Testing six moments of three qubits

X, Y, Z are Pauli matrices. Does any state have these means?
  (a) ⟨Y₂Y₃⟩ = −0.2, ⟨Z₁Z₂⟩ = 0.4, ⟨Z₁Z₃⟩ = −0.1, ⟨X₁Z₂X₃⟩ = 0.2, ⟨Y₁Y₂Z₃⟩ = −0.7, ⟨Y₁Z₂Y₃⟩ = 0.9
  (b) ⟨Y₂Y₃⟩ = −0.8, ⟨Z₁Z₂⟩ = −0.3, ⟨Z₁Z₃⟩ = −0.2, ⟨X₁Z₂X₃⟩ = −0.2, ⟨Y₁Y₂Z₃⟩ = 0.7, ⟨Y₁Z₂Y₃⟩ = −0.2
  (c) ⟨Y₂Y₃⟩ = 0, ⟨Z₁Z₂⟩ = −0.1, ⟨Z₁Z₃⟩ = −0.4, ⟨X₁Z₂X₃⟩ = 0.1, ⟨Y₁Y₂Z₃⟩ = −0.6, ⟨Y₁Z₂Y₃⟩ = −0.9
  (d) ⟨Y₂Y₃⟩ = −0.1, ⟨Z₁Z₂⟩ = −0.5, ⟨Z₁Z₃⟩ = −0.4, ⟨X₁Z₂X₃⟩ = −0.2, ⟨Y₁Y₂Z₃⟩ = 0.7, ⟨Y₁Z₂Y₃⟩ = 0.6

(a) For A = x₁ + x₂·Z₁Z₂ + x₃·iY₁X₃ + x₄·iX₁Y₃ + x₅·Y₂Y₃ with real x, every state has ⟨A†A⟩ = xᵀMx ≥ 0. Here Mᵢⱼ is the real part of ⟨Oᵢ†Oⱼ⟩, for the operators O in A:
  M₁₁ = 1; M₁₂ = ⟨Z₁Z₂⟩; M₁₃ = 0; M₁₄ = 0; M₁₅ = ⟨Y₂Y₃⟩
  M₂₂ = 1; M₂₃ = ⟨X₁Z₂X₃⟩; M₂₄ = −⟨Y₁Z₂Y₃⟩; M₂₅ = 0
  M₃₃ = 1; M₃₄ = ⟨Z₁Z₃⟩; M₃₅ = ⟨Y₁Y₂Z₃⟩
  M₄₄ = 1; M₄₅ = 0
  M₅₅ = 1
With the given numbers, M = [[1, 0.4, 0, 0, −0.2], [0.4, 1, 0.2, −0.9, 0], [0, 0.2, 1, −0.1, −0.7], [0, −0.9, −0.1, 1, 0], [−0.2, 0, −0.7, 0, 1]]. No principal 2 × 2 minor is negative. Completing squares,
  10xᵀMx = (2/5)(5x₁ + 2x₂ − x₅)² + (1/10)(−9x₂ − x₃ + 10x₄)² + (1/30)(3x₂ + 11x₃ + 8x₅)² + (1/1320)(88x₃ − 149x₅)² − (823/88)x₅².

The squared forms are independent, so a negative coefficient makes xᵀMx negative for some x, and no state has these means. For example, A = 2 − 4Z₁Z₂ + iY₁X₃ − 3iX₁Y₃ + Y₂Y₃ demands 31 − 16⟨Z₁Z₂⟩ + 4⟨Y₂Y₃⟩ − 8⟨X₁Z₂X₃⟩ − 24⟨Y₁Z₂Y₃⟩ − 6⟨Z₁Z₃⟩ + 2⟨Y₁Y₂Z₃⟩ ≥ 0, but 31 − 16·0.4 + 4·(−0.2) − 8·0.2 − 24·0.9 − 6·(−0.1) + 2·(−0.7) = −0.2.

(b) With the given numbers, M = [[1, −0.3, 0, 0, −0.8], [−0.3, 1, −0.2, 0.2, 0], [0, −0.2, 1, −0.2, 0.7], [0, 0.2, −0.2, 1, 0], [−0.8, 0, 0.7, 0, 1]]. Completing squares,
  10xᵀMx = (2/5)(x₂ − x₃ + 5x₄)² + (1/10)(10x₁ − 3x₂ − 8x₅)² + (1/90)(−12x₂ + 35x₃ + 18x₅)² + (1/6390)(213x₂ + 92x₃)² − (2273/426)x₃².

No state has these means: A = 2 − iY₁X₃ + 2Y₂Y₃ demands 9 + 8⟨Y₂Y₃⟩ − 4⟨Y₁Y₂Z₃⟩ ≥ 0, but 9 + 8·(−0.8) − 4·0.7 = −0.2.

(c) With the given numbers, M = [[1, −0.1, 0, 0, 0], [−0.1, 1, 0.1, 0.9, 0], [0, 0.1, 1, −0.4, −0.6], [0, 0.9, −0.4, 1, 0], [0, 0, −0.6, 0, 1]]. Completing squares,
  10xᵀMx = (2/5)(−3x₃ + 5x₅)² + (1/10)(10x₁ − x₂)² + (1/10)(9x₂ − 4x₃ + 10x₄)² + (1/45)(9x₂ + 23x₃)² − (313/45)x₃².

No state has these means: A = 2Z₁Z₂ − iY₁X₃ − 2iX₁Y₃ − Y₂Y₃ demands 10 − 4⟨X₁Z₂X₃⟩ + 8⟨Y₁Z₂Y₃⟩ + 4⟨Z₁Z₃⟩ + 2⟨Y₁Y₂Z₃⟩ ≥ 0, but 10 − 4·0.1 + 8·(−0.9) + 4·(−0.4) + 2·(−0.6) = −0.4.

(d) With the given numbers, M = [[1, −0.5, 0, 0, −0.1], [−0.5, 1, −0.2, −0.6, 0], [0, −0.2, 1, −0.4, 0.7], [0, −0.6, −0.4, 1, 0], [−0.1, 0, 0.7, 0, 1]]. Completing squares,
  10xᵀMx = (2/5)(−3x₂ − 2x₃ + 5x₄)² + (1/10)(10x₁ − 5x₂ − x₅)² + (1/390)(39x₂ − 44x₃ − 5x₅)² + (1/5226)(134x₃ + 251x₅)² − (1487/670)x₅².

No state has these means: A = 1 + 2Z₁Z₂ + 2iY₁X₃ + 2iX₁Y₃ − Y₂Y₃ demands 14 + 4⟨Z₁Z₂⟩ − 2⟨Y₂Y₃⟩ + 8⟨X₁Z₂X₃⟩ − 8⟨Y₁Z₂Y₃⟩ + 8⟨Z₁Z₃⟩ − 4⟨Y₁Y₂Z₃⟩ ≥ 0, but 14 + 4·(−0.5) − 2·(−0.1) + 8·(−0.2) − 8·0.6 + 8·(−0.4) − 4·0.7 = −0.2.